Building a superpotential for the Lennard-Jones (8,6) potential, one function at a time

In the continuum in three dimensions, H = −∇² + V(r) (ħ = 1, mass ½), with V(r) = 1000(3/r⁸ − 4/r⁶). Bound the lowest level E with ℓ = 3 and with ℓ = 6 by factorizing H. Errors are relative to the binding energy.

Bounds are rounded outwards (lower ones down, upper ones up). Errors come from the printed numbers, unless stated otherwise; those marked "under" are worst cases, rounded up.

For ℓ = 3 and any φ(r), let A = d/dr − 4/r + φ. On reduced radial functions H = A†A + L, where L = V + φ′ + 8φ/r − φ², so E ≥ inf L (Barta), as A†A ≥ 0. If the solution of Au = 0 has a finite norm and energy, it gives the upper bound ⟨L⟩. Maximizing inf L is a convex problem. Of 30 candidate terms, each step adds the one that does best and can be rounded and proved close to its optimum in interval arithmetic, with near ties going to the shorter formula. A few of the others, picked by rank, are compared with it, using unrounded and uncertified optima. The tables give each step's bounds, L at a few radii, and the time to round and prove the lower bound. Errors are measured from the middle of the node count's interval.

1. Alone, r/(25 + r²) leaves an error of 17%. Using r/√(25 + r²) instead would make it about the same, and using r e^(−0.04r²) instead would make it about the same. With φ = 115r/(25 + r²), L = 3000/r⁸ − 4000/r⁶ + 1035/(25 + r²) − 13455r²/(25 + r²)² ≥ −981, tightest at r ≈ 1.0. Here u = r⁴ (25 + r²)^(−115/2).
2. Adding r e^(−4r²) removes 53% of the error. That gain would be 72% as large with e^(−5r), 23% with 1/r and 16% with r/√(0.04 + r²). With φ = 308r/(25 + r²) − 620r e^(−4r²), L = 3000/r⁸ − 4000/r⁶ + 2772/(25 + r²) − 95480r²/(25 + r²)² − 5580e^(−4r²) + 4960r²e^(−4r²) + 381920r²e^(−4r²)/(25 + r²) − 384400r²e^(−8r²) ≥ −907, tightest at r ≈ 0.99 and 5.1. Here u = r⁴ (25 + r²)⁻¹⁵⁴ exp(−77.5e^(−4r²)).
3. Adding e^(−0.2r) removes 97% of the error. That gain would be about as large with r e^(−0.5r), 99.9% with r e^(−0.25r²) and 98% with 1/r⁴. With φ = 235r/(25 + r²) − 1129r e^(−4r²) + 15.63e^(−0.2r), φ′ = −235(5 + r)(r − 5)/(25 + r²)² + 1129(8r² − 1)e^(−4r²) − 3.126e^(−0.2r) and L ≥ −842.6, tightest at r ≈ 0.96 and 1.1.
4. Adding 1/r⁴ removes 91% of the error. That gain would be 61% as large with e^(−5r). With φ = −397r/(25 + r²) + 172r e^(−4r²) + 77.43e^(−0.2r) − 50.181/r⁴, φ′ = 397(5 + r)(r − 5)/(25 + r²)² + 172(1 − 8r²)e^(−4r²) − 15.486e^(−0.2r) + 200.724/r⁵ and L ≥ −840.65, tightest at r ≈ 0.96 and 1.1.
5. Adding 1/r² removes 97% of the error. That gain would be 102% as large with r e^(−5r) (which couldn't be rounded and proved close to its optimum). With φ = 211.3r/(25 + r²) + 12r e^(−4r²) + 15.363e^(−0.2r) − 54.427/r⁴ + 34.5991/r², φ′ = −211.3(5 + r)(r − 5)/(25 + r²)² + (12 − 96r²)e^(−4r²) − 3.0726e^(−0.2r) + 217.708/r⁵ − 69.1982/r³ and L ≥ −840.4719, tightest at r ≈ 0.97.

A validated node count gives −840.466474 < E < −840.466472.
step | lower | error | upper | error | L(0.9) | L(0.97) | L(1) | L(1.1) | time
1 | −981 | 17% | 157095 | 18800% | −534 | −953 | −980 | −843 | 20 ms
2 | −907 | 7.9% | −816 | 2.9% | −636 | −895 | −906 | −807 | 60 ms
3 | −842.6 | 0.25% | −840.380 | 0.010% | −818.1 | −842.4 | −841.6 | −842.1 | 0.1 s
4 | −840.65 | 0.022% | u ∉ L² | – | −839.76 | −840.62 | −840.54 | −840.63 | 0.2 s
5 | −840.4719 | 0.00065% | −840.4664721 | under 3×10⁻⁷% | −840.4394 | −840.4719 | −840.4701 | −840.4701 | 0.3 s

Refitting without one term multiplies the final unrounded error by 13 (r/(25 + r²)), 5.5 (r e^(−4r²)), 380 (e^(−0.2r)), 440 (1/r⁴) and 36 (1/r²). At step 3 the dual optimum (uncertified), the lowest-energy distribution that these terms can't rule out, puts probabilities 0.4183, 0.5814 and 0.0003 at r ≈ 0.960, 1.08 and 4.11. Its ⟨r⟩ ≈ 1.03 and ⟨V⟩ ≈ −921 compare with the true 1.03 and −922.

For ℓ = 6, L = V + φ′ + 14φ/r − φ².

1. Alone, r/(25 + r²) leaves an error of 16%. Using r e^(−0.04r²) instead would make it about the same, and using r/√(4 + r²) instead would make it about the same. With φ = 191r/(25 + r²), L = 3000/r⁸ − 4000/r⁶ + 2865/(25 + r²) − 36863r²/(25 + r²)² ≥ −945, tightest at r ≈ 1.0. Here u = r⁷ (25 + r²)^(−191/2).
2. Adding r e^(−4r²) removes 39% of the error. That gain would be 71% as large with e^(−5r). With φ = 312r/(25 + r²) − 440r e^(−4r²), L = 3000/r⁸ − 4000/r⁶ + 4680/(25 + r²) − 97968r²/(25 + r²)² − 6600e^(−4r²) + 3520r²e^(−4r²) + 274560r²e^(−4r²)/(25 + r²) − 193600r²e^(−8r²) ≥ −893, tightest at r ≈ 1.0 and 5.2. Here u = r⁷ (25 + r²)⁻¹⁵⁶ exp(−55e^(−4r²)).
3. Adding e^(−0.2r) removes 97% of the error. That gain would be about as large with 1/(5 + r). With φ = 221r/(25 + r²) − 1110r e^(−4r²) + 19.3e^(−0.2r), φ′ = −221(5 + r)(r − 5)/(25 + r²)² + 1110(8r² − 1)e^(−4r²) − 3.86e^(−0.2r) and L ≥ −814.1, tightest at r ≈ 0.96 and 1.1.

A validated node count gives −811.9180 < E < −811.9179.
step | lower | error | upper | error | L(0.9) | L(0.97) | L(1) | L(1.1) | time
1 | −945 | 16% | 6037 | 844% | −491 | −915 | −944 | −814 | 30 ms
2 | −893 | 10% | −768 | 5.4% | −545 | −874 | −893 | −785 | 60 ms
3 | −814.1 | 0.27% | −811.827 | 0.011% | −786.5 | −814.0 | −813.2 | −813.6 | 0.1 s

At step 3 the dual optimum (uncertified), the lowest-energy distribution that these terms can't rule out, puts probabilities 0.4367, 0.5631 and 0.0002 at r ≈ 0.9636, 1.083 and 3.913. Its ⟨r⟩ ≈ 1.03 and ⟨V⟩ ≈ −923 compare with the true 1.03 and −922.

These factorizations alone put the excitation energy between 26.3 and 28.7.